Frustration among nine commuting Pauli strings on five qubits

Each site has a spin ½ with Pauli matrices X, Y, Z, and a string is a product of these. Using the relations among its commuting terms, find the lowest eigenvalue E₀ of
  (a) H = −X₁Z₂ + X₃Y₄ − 2X₃X₅ − 2Y₄X₅ + Y₁Y₂X₃ − 2Y₁Y₂Y₄ − 3Z₁X₂Y₄ + Z₁X₂X₅ − 2X₁Y₃X₄Z₅
  (b) H = −Z₁Z₂ + X₃Z₄ − X₃X₅ − Z₄X₅ − Y₁Y₂X₃ − Y₁Y₂Z₄ − X₁X₂Z₄ − X₁X₂X₅ − Y₁Y₂X₅
  (c) H = X₁Y₂ − 3Y₃Y₄ − Y₃Y₅ − 2Y₄Y₅ − 2Y₁X₂Y₃ − 2Z₁Z₂Y₃ + 3Y₁X₂Y₄ + Z₁Z₂Y₅ − X₁Y₂Y₄Y₅
  (d) H = 2Z₁Z₂ − 4Z₃X₄ − 4Z₃Y₅ − 3X₄Y₅ − 3X₁X₂Z₃ − 5X₁X₂X₄ + 4Z₁Z₂Z₃X₄ − 5Z₁Z₂X₄Y₅ − 3Z₂Y₃Z₄X₅

(a) Give each string the sign that H favours: g₁ = X₁Z₂, g₂ = −X₃Y₄, g₃ = X₃X₅, g₄ = Y₄X₅, g₅ = −Y₁Y₂X₃, g₆ = Y₁Y₂Y₄, g₇ = Z₁X₂Y₄, g₈ = −Z₁X₂X₅, g₉ = X₁Y₃X₄Z₅. With the projectors uₖ = (1 − gₖ)/2,
  H = −15 + 2u₁ + 2u₂ + 4u₃ + 4u₄ + 2u₅ + 4u₆ + 6u₇ + 2u₈ + 4u₉.

Where a product is −1, at least one factor is −1. Among the frustrated products are
  g₂g₃g₄ = (−Y₄X₅)(Y₄X₅) = −1, so u₂ + u₃ + u₄ ≥ 1
  g₄g₇g₈ = (Z₁X₂X₅)(−Z₁X₂X₅) = −1, so u₄ + u₇ + u₈ ≥ 1
With weights 2 and 2 they add up to 2u₂ + 2u₃ + 4u₄ + 2u₇ + 2u₈ ≥ 4. No coefficient exceeds H's, so E₀ ≥ −15 + 4 = −11.

The strings g₁, g₂, g₃, g₅ and g₉ are independent, so some state has g₁ = g₂ = g₃ = g₅ = g₉ = 1. In it
  g₄ = −g₂g₃ = −1
  g₆ = g₂g₅ = 1
  g₇ = g₁g₂g₅ = 1
  g₈ = g₁g₃g₅ = 1
It pays for g₄, and has energy −15 + 4 = −11. The bounds meet, so E₀ = −11.

(b) Let g₁ = Z₁Z₂, g₂ = −X₃Z₄, g₃ = X₃X₅, g₄ = Z₄X₅, g₅ = Y₁Y₂X₃, g₆ = Y₁Y₂Z₄, g₇ = X₁X₂Z₄, g₈ = X₁X₂X₅, g₉ = Y₁Y₂X₅. Then
  H = −9 + 2u₁ + 2u₂ + 2u₃ + 2u₄ + 2u₅ + 2u₆ + 2u₇ + 2u₈ + 2u₉.

Among the frustrated products are
  g₁g₈g₉ = (−Y₁Y₂X₅)(Y₁Y₂X₅) = −1, so u₁ + u₈ + u₉ ≥ 1
  g₂g₃g₄ = (−Z₄X₅)(Z₄X₅) = −1, so u₂ + u₃ + u₄ ≥ 1
With weights 2 and 2 they add up to 2u₁ + 2u₂ + 2u₃ + 2u₄ + 2u₈ + 2u₉ ≥ 4, so E₀ ≥ −9 + 4 = −5.

The strings g₁, g₂, g₃ and g₅ are independent, so some state has g₁ = g₂ = −1, g₃ = g₅ = 1. In it
  g₄ = −g₂g₃ = 1
  g₆ = −g₂g₅ = 1
  g₇ = g₁g₂g₅ = 1
  g₈ = −g₁g₃g₅ = 1
  g₉ = g₃g₅ = 1
It pays for g₁ and g₂, and has energy −9 + 2 + 2 = −5. The bounds meet, so E₀ = −5.

(c) Let g₁ = −X₁Y₂, g₂ = Y₃Y₄, g₃ = Y₃Y₅, g₄ = Y₄Y₅, g₅ = Y₁X₂Y₃, g₆ = Z₁Z₂Y₃, g₇ = −Y₁X₂Y₄, g₈ = −Z₁Z₂Y₅, g₉ = X₁Y₂Y₄Y₅. Then
  H = −16 + 2u₁ + 6u₂ + 2u₃ + 4u₄ + 4u₅ + 4u₆ + 6u₇ + 2u₈ + 2u₉.

Among the frustrated products are
  g₁g₄g₉ = (−X₁Y₂Y₄Y₅)(X₁Y₂Y₄Y₅) = −1, so u₁ + u₄ + u₉ ≥ 1
  g₂g₅g₇ = (Y₁X₂Y₄)(−Y₁X₂Y₄) = −1, so u₂ + u₅ + u₇ ≥ 1
  g₃g₆g₈ = (Z₁Z₂Y₅)(−Z₁Z₂Y₅) = −1, so u₃ + u₆ + u₈ ≥ 1
With weights 2, 4 and 2 they add up to 2u₁ + 4u₂ + 2u₃ + 2u₄ + 4u₅ + 2u₆ + 4u₇ + 2u₈ + 2u₉ ≥ 8, so E₀ ≥ −16 + 8 = −8.

The strings g₁, g₂, g₃ and g₅ are independent, so some state has g₁ = g₂ = g₃ = 1, g₅ = −1. In it
  g₄ = g₂g₃ = 1
  g₆ = −g₁g₅ = 1
  g₇ = −g₂g₅ = 1
  g₈ = g₁g₃g₅ = −1
  g₉ = −g₁g₂g₃ = −1
It pays for g₅, g₈ and g₉, and has energy −16 + 4 + 2 + 2 = −8. The bounds meet, so E₀ = −8.

(d) Let g₁ = −Z₁Z₂, g₂ = Z₃X₄, g₃ = Z₃Y₅, g₄ = X₄Y₅, g₅ = X₁X₂Z₃, g₆ = X₁X₂X₄, g₇ = −Z₁Z₂Z₃X₄, g₈ = Z₁Z₂X₄Y₅, g₉ = Z₂Y₃Z₄X₅. Then
  H = −33 + 4u₁ + 8u₂ + 8u₃ + 6u₄ + 6u₅ + 10u₆ + 8u₇ + 10u₈ + 6u₉.

Among the frustrated products are
  g₁g₄g₈ = (−Z₁Z₂X₄Y₅)(Z₁Z₂X₄Y₅) = −1, so u₁ + u₄ + u₈ ≥ 1
  g₃g₇g₈ = (−Z₁Z₂X₄Y₅)(Z₁Z₂X₄Y₅) = −1, so u₃ + u₇ + u₈ ≥ 1
With weights 4 and 6 they add up to 4u₁ + 6u₃ + 4u₄ + 6u₇ + 10u₈ ≥ 10, so E₀ ≥ −33 + 10 = −23.

The strings g₁, g₂, g₃, g₅ and g₉ are independent, so some state has g₁ = g₂ = g₃ = g₅ = g₉ = 1. In it
  g₄ = g₂g₃ = 1
  g₆ = g₂g₅ = 1
  g₇ = g₁g₂ = 1
  g₈ = −g₁g₂g₃ = −1
It pays for g₈, and has energy −33 + 10 = −23. The bounds meet, so E₀ = −23.